Lowest level of a T-shaped junction of two quantum wells with 500 meV barriers

In this cross-section the outer rectangles reach to infinity. The inner column is 6 nm wide, and the inner row is 6 nm high.

 1   2   3
[4] [5] [6]
 7  [8]  9

Brackets mark the well material, with V = 0 and effective mass m = 0.04. Elsewhere V = 500 meV and m = 0.08. Bound the lowest level E of −∇·c∇ + V in the plane, where c = (38.1/m) meV·nm², and its binding energy below the continuum of the quantum wells. Where is the coarse lower bound's slack?

Bounds, including those on the binding energy, are rounded outwards (lower ones down, upper ones up). Gaps and binding energies come from the printed bounds.

In meV and nm, c = 952.5 in the well and 476.3 outside. Motion along any one column or row costs at least that line's one-dimensional lowest level ε.

line | well widths | ε ≥
column 1, 4, 7 | 6 nm | 97.8
column 2, 5, 8 | unbounded | 0
column 3, 6, 9 | 6 nm | 97.8
row 1, 2, 3 | no well | 500
row 4, 5, 6 | unbounded | 0
row 7, 8, 9 | 6 nm | 97.8

The outermost lines put the continuum's edge between 97.868 and 97.869. With ε as the potential along the other axis, and the smaller c throughout, the adiabatic bound is E ≥ 40.3 by columns and 52.4 by rows. Hard walls around a 6 nm strip give E ≤ 952.5×π²/36 ≤ 261.2, too high to show binding.

Hersch's method gives each shared border its own number p, and adds p∫ψ² over that border to the energy on one side and −p∫ψ² on the other, which changes nothing in total. Each rectangle then separates into intervals with these Robin coefficients at their ends (c∂ψ/∂n + pψ = 0), and E is at least the lowest rectangle's level. The table gives each interval's two coefficients and its ground state, with rounded constants and coordinates measured within the rectangle, and adds up the exact levels, each rounded down.

rectangle | x ends: ground state | y ends: ground state | level ≥
1 | (open, −30): exp(0.0630x) | (−440, open): exp(−0.924y) | 500 − 1.9 − 406.6 = 91.5
2 | (30, 30): cos(0.140x − 0.42) | (−450, open): exp(−0.945y) | 500 + 9.4 − 425.2 = 84.2
3 | (−30, open): exp(−0.0630x) | (−440, open): exp(−0.924y) | 500 − 1.9 − 406.6 = 91.5
4 | (open, −80): exp(0.0840x) | (290, 440): sin(0.299(6−y) + 0.57) | −6.8 + 84.9 = 78.1
5 | (80, 80): cos(0.161x − 0.48) | (70, 450): sin(0.235(6−y) + 0.46) | 24.5 + 52.7 = 77.2
6 | (−80, open): exp(−0.0840x) | (290, 440): sin(0.299(6−y) + 0.57) | −6.8 + 84.9 = 78.1
7 | (open, −340): exp(0.714x) | (open, −290): exp(0.609y) | 500 − 242.8 − 176.6 = 80.6
8 | (340, 340): cos(0.294x − 0.88) | (open, −70): exp(0.0735y) | 82.3 − 5.2 = 77.1
9 | (−340, open): exp(−0.714x) | (open, −290): exp(0.609y) | 500 − 242.8 − 176.6 = 80.6

Hence E ≥ 77.1, set by rectangle 8. Subdividing tightens this. Each row below uses the optimal p on its grid for the lower bound, and Rayleigh–Ritz with piecewise biquadratic functions for the upper one. Those end in exponential tails.

parts per inner side | per open side | numbers p | lower | upper | gap/binding | time
1 | 1 | 12 | 77.9 | 104.9 | 205% | 5 ms
2 | 2 | 60 | 83.73 | 85.70 | 15% | 10 ms
4 | 4 | 264 | 84.39 | 84.78 | 3.0% | 30 ms
8 | 8 | 1104 | 84.622 | 84.718 | 0.73% | 0.2 s
16 | 17 | 4900 | 84.687 | 84.712 | 0.19% | 0.7 s

It binds by 13.156 to 13.182 meV (the table divides by the first), where the adiabatic bound allows 45.5 and the certificate 20.8.

With undivided rectangles, the best p makes all 9 levels equal, and their Lagrange multipliers act as probabilities. On the best trial state the 9 inequalities have a total slack of 84.712 − 77.9 ≈ 6.8. The shares, uncertified, are:

rectangle | multiplier | trial probability | slack
5 | 23.6% | 31.8% | 5.4%
8 | 31.1% | 25.6% | 9.4%
4, 6 (each) | 19.9% | 18.3% | 8.2%
7, 9 (each) | 1.8% | 1.9% | 34.3%
2 | 0.5% | 0.8% | <0.1%
1, 3 (each) | 0.7% | 0.7% | 0.1%